Proving Temple's hypothesis for ¹A′, ³A′ and ³A″ in HeH₃³⁺ (trans chain, R = 1.5 bohr)

Two electrons move in the continuum around fixed nuclei: He, H(1), H(2) and H(3) form a chain with bonds R, bond angles of 120° and a dihedral angle of 180°, where R = 1.5. In atomic units Ĥ = h₁ + h₂ + 1/r₁₂, with h = −∇²/2 − 2/r_He − 1/r_H(1) − 1/r_H(2) − 1/r_H(3). Energies omit the nuclear repulsion, 2·1/1.5 + 2/1.5 + 1/2.598 + 2/2.598 + 2/3.969 ≈ 4.325. The point group is Cs, with He at (1.59, 0, 0), H(1) at (0.17, 0.49, 0), H(2) at (−0.96, −0.49, 0) and H(3) at (−2.38, 0, 0). In each of the sectors ¹A′ (totally symmetric), ³A′ and ³A″ (transforming like z), the levels are E₀ ≤ E₁ ≤ …, with each multiplet counted once. How much repulsion must a bound on E₁ keep for Temple's inequality to bound E₀?

Bounds are rounded outwards (lower ones and ρ down, upper ones up). Gaps and widths come from the printed numbers, and the gaps are rounded up.

For a normalized ψ of K symmetrized correlated Gaussians, λ = ⟨Ĥ⟩ is an upper bound and r = (Ĥ − λ)ψ is the residual. If λ < ρ ≤ E₁, then (Ĥ − E₀)(Ĥ − ρ) ≥ 0, which gives Temple's E₀ ≥ λ − ‖r‖²/(ρ − λ). Even with half its kinetic energy, h is certified to stay above −6.1. So with T the electrons' kinetic energy and any s > 0, Ĥ + c ≥ (T + s)/2 for c = 12.2 + s/2. Dividing the product by Ĥ + c discounts the residual's short wavelengths, and gives the weighted bound E₀ ≥ λ − μ(ρ + c)/(ρ − λ) for a certified μ ≥ 2⟨r|(T + s)⁻¹|r⟩. Both norms are rounded up far enough to cover the rounding of λ.

The states of h below −0.663 are counted by the eigenvalues above 1 of its Birman–Schwinger kernel. Expanding that in 2024 Sturmians, with a bound on the rest, shows that eigenvalue number 26 is at most 0.977, so there are only 25: 17×a′ + 8×a″. Gaussian orbitals |i⟩ approximate those, and 4×a′ + 2×a″ more, marked °, allow for correlation. Bounds on their residuals prove h ≥ Σ eᵢ|i⟩⟨i| − 0.663(1 − P), where P projects on all 31. These are the main ones used below, with their radius about the centre of charge, their mean inverse distance from each kind of centre (which shows where they sit) and their e:

orbital | √⟨r²⟩ | ⟨1/r_He⟩ | ⟨1/r_H(1)⟩ | ⟨1/r_H(2)⟩ | ⟨1/r_H(3)⟩ | e
1a′ | 1.61 | 1.83 | 0.82 | 0.45 | 0.28 | −3.386
2a′ | 1.51 | 0.67 | 0.88 | 1.05 | 0.59 | −2.603
3a′ | 1.98 | 0.58 | 0.89 | 0.71 | 0.74 | −1.988
4a′ | 2.16 | 0.48 | 0.56 | 0.60 | 0.58 | −1.724
1a″ | 2.1 | 0.55 | 0.60 | 0.49 | 0.33 | −1.671
5a′ | 3.0 | 0.54 | 0.46 | 0.34 | 0.27 | −1.353
2a″ | 2.7 | 0.44 | 0.43 | 0.47 | 0.41 | −1.261
7a′ | 2.9 | 0.43 | 0.47 | 0.55 | 0.49 | −1.230
8a′ | 3.3 | 0.44 | 0.45 | 0.36 | 0.41 | −1.059
3a″ | 3.1 | 0.35 | 0.40 | 0.36 | 0.29 | −1.042
4a″ | 4.0 | 0.32 | 0.36 | 0.32 | 0.27 | −0.922
7a″ | 5.0 | 0.26 | 0.26 | 0.27 | 0.24 | −0.716
10a″° | 3.3 | 0.85 | 0.50 | 0.40 | 0.28 | −0.264

Without repulsion a configuration has its bare energy, the sum of its e. A state with an electron outside P is only known to lie above −3.386 − 0.663 = −4.049, a ceiling on every bound from these orbitals. Bazley's projection restores part of the repulsion: by Cauchy–Schwarz, 1/r₁₂ is at least the operator that is (Q r₁₂ Q)⁻¹ on a set Q of configurations and 0 elsewhere, so that replacement lowers every level. A bound is set either by an eigenvalue of the matrix inside Q or by something left outside. Q starts from the lowest two configurations. Each later step adds the lowest one outside if that holds the bound down, and otherwise the one that gains most at that step. The first few give a certificate: with their bare energies D on a diagonal and a rounded matrix M ≥ Q r₁₂ Q, completing squares in D + M⁻¹ − x leaves as many negative ones as there are eigenvalues below x. That is done with the exact M⁻¹ and shown rounded, without terms under 0.0005, and rounding M and x can leave it a little below the table's row for the same configurations. The conclusions use each table's last row, and not these short certificates. Each table also shows how far below λ the two bounds on E₀ fall with that ρ, rounded up.

¹A′ has 21·22/2 (a′⊗a′) + 10·11/2 (a″⊗a″) = 286 configurations. With K = 256 (31 s), λ = −5.823536, ‖r‖² = 0.109, s = 2, c = 13.2 and μ = 1.58×10⁻⁵.

added to Q | its bare energy | ρ set by | ρ | ρ − λ | Temple gap | weighted gap
nothing |  | 1a′ 2a′ | −5.989 | −0.165464 | no bound | no bound
(1a′)² | −3.386 − 3.386 = −6.772 | Q's matrix | −5.942 | −0.118464 | no bound | no bound
1a′ 2a′ | −3.386 − 2.603 = −5.989 | Q's matrix | −5.445 | 0.378536 | 0.288 | 0.000324
1a′ 3a′ | −3.386 − 1.988 = −5.374 | Q's matrix | −5.438 | 0.385536 | 0.283 | 0.000319
1a′ 8a′ | −3.386 − 1.059 = −4.445 | Q's matrix | −5.434 | 0.389536 | 0.280 | 0.000315
1a′ 4a′ | −3.386 − 1.724 = −5.110 | Q's matrix | −5.430 | 0.393536 | 0.277 | 0.000312
2a′ 5a′ | −2.603 − 1.353 = −3.956 | Q's matrix | −5.427 | 0.396536 | 0.275 | 0.000310
all 286 |  | Q's matrix | −5.397 | 0.426536 | 0.256 | 0.000290

In this order it takes two configurations to lift ρ above λ. For the first three, with x = −5.438:

rows of M | rows of M⁻¹, to four decimals | diagonal of D + M⁻¹ − x
1.204  −0.334  −0.014 | 0.8747  0.1571  0.0500 | −0.4593
−0.334  2.087  −0.715 | 0.1571  0.5596  0.1614 | 0.0086
−0.014  −0.715  2.492 | 0.0500  0.1614  0.4479 | 0.5119

The quadratic form is about 0.512(v₃ + 0.098v₁ + 0.315v₂)² − 0.464(v₁ − 0.305v₂)² + 0.0007v₂². Outside Q nothing is below (2a′)² at −5.206, so E₁ ≥ −5.438.

³A′ has 21·20/2 (a′⊗a′) + 10·9/2 (a″⊗a″) = 255 configurations. With K = 256 (31 s), λ = −5.540069, ‖r‖² = 0.0869, s = 2, c = 13.2 and μ = 1.67×10⁻⁵.

added to Q | its bare energy | ρ set by | ρ | ρ − λ | Temple gap | weighted gap
nothing |  | 1a′ 3a′ | −5.374 | 0.166069 | 0.524 | 0.000787
1a′ 2a′ | −3.386 − 2.603 = −5.989 | 1a′ 3a′ | −5.374 | 0.166069 | 0.524 | 0.000787
1a′ 3a′ | −3.386 − 1.988 = −5.374 | 1a′ 4a′ | −5.110 | 0.430069 | 0.203 | 0.000315
1a′ 4a′ | −3.386 − 1.724 = −5.110 | Q's matrix | −4.970 | 0.570069 | 0.153 | 0.000242
1a′ 7a′ | −3.386 − 1.230 = −4.616 | Q's matrix | −4.961 | 0.579069 | 0.151 | 0.000238
1a′ 8a′ | −3.386 − 1.059 = −4.445 | Q's matrix | −4.957 | 0.583069 | 0.150 | 0.000237
3a′ 5a′ | −1.988 − 1.353 = −3.341 | Q's matrix | −4.955 | 0.585069 | 0.149 | 0.000236
all 255 |  | Q's matrix | −4.939 | 0.601069 | 0.145 | 0.000230

Dropping the repulsion already gives ρ > λ. For the first three, with x = −4.971:

rows of M | rows of M⁻¹, to four decimals | diagonal of D + M⁻¹ − x
2.44  −0.54  0.26 | 0.4315  0.0833  −0.0300 | −0.5865
−0.54  2.66  −0.38 | 0.0833  0.3998  0.0486 | −0.0032
0.26  −0.38  2.68 | −0.0300  0.0486  0.3829 | 0.2439

The quadratic form is about −0.587(v₁ − 0.142v₂ + 0.051v₃)² + 0.245(v₃ + 0.181v₂)² + 0.0006v₂². Outside Q nothing is below 1a′ 5a′ at −4.739, so E₁ ≥ −4.971, against the table's −4.970.

³A″ has 21·10 (a′⊗a″) = 210 configurations. With K = 256 (49 s), λ = −4.591256, ‖r‖² = 0.0672, s = 5, c = 14.7 and μ = 2.75×10⁻⁵.

added to Q | its bare energy | ρ set by | ρ | ρ − λ | Temple gap | weighted gap
nothing |  | 1a′ 2a″ | −4.647 | −0.055744 | no bound | no bound
1a′ 1a″ | −3.386 − 1.671 = −5.057 | Q's matrix | −4.625 | −0.033744 | no bound | no bound
1a′ 2a″ | −3.386 − 1.261 = −4.647 | 1a′ 3a″ | −4.428 | 0.163256 | 0.412 | 0.001731
1a′ 3a″ | −3.386 − 1.042 = −4.428 | 1a′ 4a″ | −4.308 | 0.283256 | 0.238 | 0.001009
1a′ 4a″ | −3.386 − 0.922 = −4.308 | Q's matrix | −4.291 | 0.300256 | 0.224 | 0.000954
1a′ 7a″ | −3.386 − 0.716 = −4.102 | Q's matrix | −4.287 | 0.304256 | 0.221 | 0.000942
1a′ 10a″° | −3.386 − 0.264 = −3.650 | Q's matrix | −4.281 | 0.310256 | 0.217 | 0.000924
all 210 |  | Q's matrix | −4.269 | 0.322256 | 0.209 | 0.000891

In this order it takes two configurations to lift ρ above λ. For the first three, with x = −4.292:

rows of M | rows of M⁻¹, to four decimals | diagonal of D + M⁻¹ − x
2.32  −0.46  0.01 | 0.4445  0.0677  −0.0005 | −0.3205
−0.46  3.02  −0.04 | 0.0677  0.3415  0.0040 | −0.0135
0.01  −0.04  3.21 | −0.0005  0.0040  0.3116 | 0.1756

The quadratic form is about −0.321(v₁ − 0.211v₂ + 0.002v₃)² + 0.176(v₃ + 0.022v₂)² + 0.0007v₂². Outside Q nothing is below 1a′ 4a″ at −4.308, so E₁ ≥ −4.308.

Below, E₀ is enclosed by λ and the smallest gap. Separate Ritz calculations bound E₁ from above. The width of E₀'s enclosure is given relative to the ionization energy (the ion's ground energy, from a separate trial function, less this level's upper bound: −3.384 + 5.823 = 2.439 for ¹A′, −3.384 + 5.540 = 2.156 for ³A′, −3.384 + 4.591 = 1.207 for ³A″).

sector | leading configurations of E₀ → E₁ (uncertified) | E₀ | width | E₁ | E₁ − E₀
¹A′ | (1a′)² (79%) → 1a′ 2a′ (64%) | [−5.823826, −5.823536] | 0.012% | [−5.397, −5.344] | [0.426, 0.480]
³A′ | 1a′ 2a′ (96%) → 1a′ 3a′ (90%) | [−5.540299, −5.540069] | 0.011% | [−4.939, −4.920] | [0.601, 0.621]
³A″ | 1a′ 1a″ (91%) → 1a′ 2a″ (85%) | [−4.592147, −4.591256] | 0.074% | [−4.269, −4.255] | [0.322, 0.338]

The lowest triplet is ³A′, as the same methods give ³A″ ≥ −4.592147.